8 to 79 fermions held together by a linear potential

N identical fermions move in the three-dimensional continuum at zero total momentum, with H = Σpᵢ²/2m + Σv(rᵢⱼ) over all pairs and v(r) = r. Units are ħ = m = 1. They have four spin states. Bound the bottom E of the spectrum when these hold 2 + 2 + 2 + 2, 4 + 3 + 3 + 3, 10 + 10 + 10 + 9 or 20 + 20 + 20 + 19 particles.

Bounds are rounded outwards (lower ones down, upper ones up), with each boson energy in the summary rounded up. Gaps come from the printed numbers.

Pairs. At zero total momentum H is the sum over pairs of ap² + v with a = 2/N (Hall–Post), so an even pair is above that operator's lowest even level, and an odd pair above its lowest odd one. Even pairs outnumber odd ones by at most Σ(column − row) over the Young diagram whose columns are the spin populations.
Stars. H is also half the sum, over each choice of a central particle, of the others moving independently around it in ap² + v with a = 1/(N − 1) (Lévy-Leblond). They must fill its levels by Pauli's rule. Let Fₙ be the sum of the lowest n states; labels such as 1p count the levels within a partial wave. A spin state with n particles then contributes [(N − n)Fₙ + nFₙ₋₁]/2.
Upper bounds come from determinants of oscillator orbitals, the lowest being exp(−r²/2s), filled in the order x, y, z, xx, xy, xz, yy, …. With Q quanta, their internal kinetic energy is (Q + (3/2)(N − 1))/2s, and their potential energy is a sum of Talmi integrals Iₖ, the means of v in the densities r²ᵏ exp(−r²/2s). As v is concave in r², any tangent α + λr² lies above it, and that solvable problem bounds E from the same side (envelope theory).

N = 2 + 2 + 2 + 2. At a = 1/4 the even and odd levels are at least 1.472 and 2.117. The diagram gives 8, so at least 10 of the 28 pairs are odd, and E ≥ 18 × 1.472 + 10 × 2.117 ≥ 47.66. At a = 1/7 the lowest states are at or above 1.222 (1s) and 1.757 (1p ×3), so E ≥ 12 F₂ + 4 F₁ = 12 × 2.979 + 4 × 1.222 ≥ 40.63. The determinant has Q = 4 and ⟨H⟩ = 7.25/s + (33/2)I₀ + 7I₁ + (9/2)I₂. At s = 0.423, I₀, I₁, … ≈ 1.03786, 1.38382, 1.66058, so ⟨H⟩ ≈ 17.139 + 34.284 and E ≤ 51.43. The tangent at r = 1.29 has α ≈ 0.6450 and λ ≈ 0.3876, so E ≤ 28α + 14.5√(16λ) ≤ 54.17.

N = 4 + 3 + 3 + 3. At a = 2/13 the even and odd levels are at least 1.252 and 1.801. The diagram gives 3, so on average at least 37.5 of the 78 pairs are odd, and E ≥ 40.5 × 1.252 + 37.5 × 1.801 ≥ 118.2. At a = 1/12 the lowest states are at or above 1.021 (1s) and 1.468 (1p ×3), so E ≥ 4.5 F₄ + 17 F₃ + 4.5 F₂ = 4.5 × 5.425 + 17 × 3.957 + 4.5 × 2.489 ≥ 102.8. The determinant has Q = 9 and ⟨H⟩ = 13.5/s + 33I₀ + (63/2)I₁ + (27/2)I₂. At s = 0.313, I₀, I₁, … ≈ 0.89278, 1.1904, 1.4284, so ⟨H⟩ ≈ 43.13 + 86.24 and E ≤ 129.4. The tangent at r = 1.16 has α ≈ 0.5800 and λ ≈ 0.4310, so E ≤ 78α + 27√(26λ) ≤ 135.7.

N = 10 + 10 + 10 + 9. At a = 2/39 the even and odd levels are at least 0.868 and 1.248. The diagram gives −114, so on average at least 427.5 of the 741 pairs are odd, and E ≥ 313.5 × 0.868 + 427.5 × 1.248 ≥ 805.6. At a = 1/38 the lowest states are at or above 0.695 (1s), 0.999 (1p ×3), 1.215 (2s) and 1.263 (1d ×5), so E ≥ 43.5 F₁₀ + 30 F₉ + 4.5 F₈ = 43.5 × 11.222 + 30 × 9.959 + 4.5 × 8.696 ≥ 826.0. The determinant has Q = 58 and ⟨H⟩ = 57.5/s + (11163/64)I₀ + (2413/8)I₁ + (1447/32)I₂ + 140I₃ + (5103/64)I₄. At s = 0.166, I₀, I₁, … ≈ 0.6502, 0.8669, 1.040, 1.189, 1.321, so ⟨H⟩ ≈ 346.4 + 693.7 and E ≤ 1040.1. The tangent at r = 0.98 has α ≈ 0.4900 and λ ≈ 0.5102, so E ≤ 741α + 115√(78λ) ≤ 1088.6.

N = 20 + 20 + 20 + 19. At a = 2/79 the even and odd levels are at least 0.6865 and 0.9869. The diagram gives −624, so on average at least 1852.5 of the 3081 pairs are odd, and E ≥ 1228.5 × 0.6865 + 1852.5 × 0.9869 ≥ 2671. At a = 1/78 the lowest states are at or above 0.5472 (1s), 0.7866 (1p ×3), 0.9567 (2s), 0.9942 (1d ×5), 1.1431 (2p ×3) and 1.1821 (1f ×7), so E ≥ 88.5 F₂₀ + 60 F₁₉ + 9.5 F₁₈ = 88.5 × 20.5387 + 60 × 19.3566 + 9.5 × 18.1745 ≥ 3151. The determinant has Q = 177 and ⟨H⟩ ≈ 147/s + 7900.6 √s. At s = 0.111, ⟨H⟩ ≈ 1324.3 + 2632.2 and E ≤ 3957. The tangent at r = 0.896 has α ≈ 0.4480 and λ ≈ 0.5580, so E ≤ 3081α + 294√(158λ) ≤ 4141.

Summary. The first bound puts every pair in the even level. The gap is between the best lower bound and the upper one, relative to the trial state's kinetic energy.
N | no Pauli rule | parity | stars | upper bound | gap
2 + 2 + 2 + 2 | 41.21 | 47.66 | 40.63 | 51.43 | 22% (parity)
4 + 3 + 3 + 3 | 97.6 | 118.2 | 102.8 | 129.4 | 26% (parity)
10 + 10 + 10 + 9 | 643.1 | 805.6 | 826.0 | 1040.1 | 62% (stars)
20 + 20 + 20 + 19 | 2115 | 2671 | 3151 | 3957 | 61% (stars)
Subtracting the energy of a Gaussian state of as many bosons proves that antisymmetry costs at least 47.66 − 41.36 = 6.30 for N = 8, 118.2 − 98.0 = 20.2 for N = 13, 826.0 − 645.6 = 180.4 for N = 39 and 3151 − 2122 = 1029 for N = 79.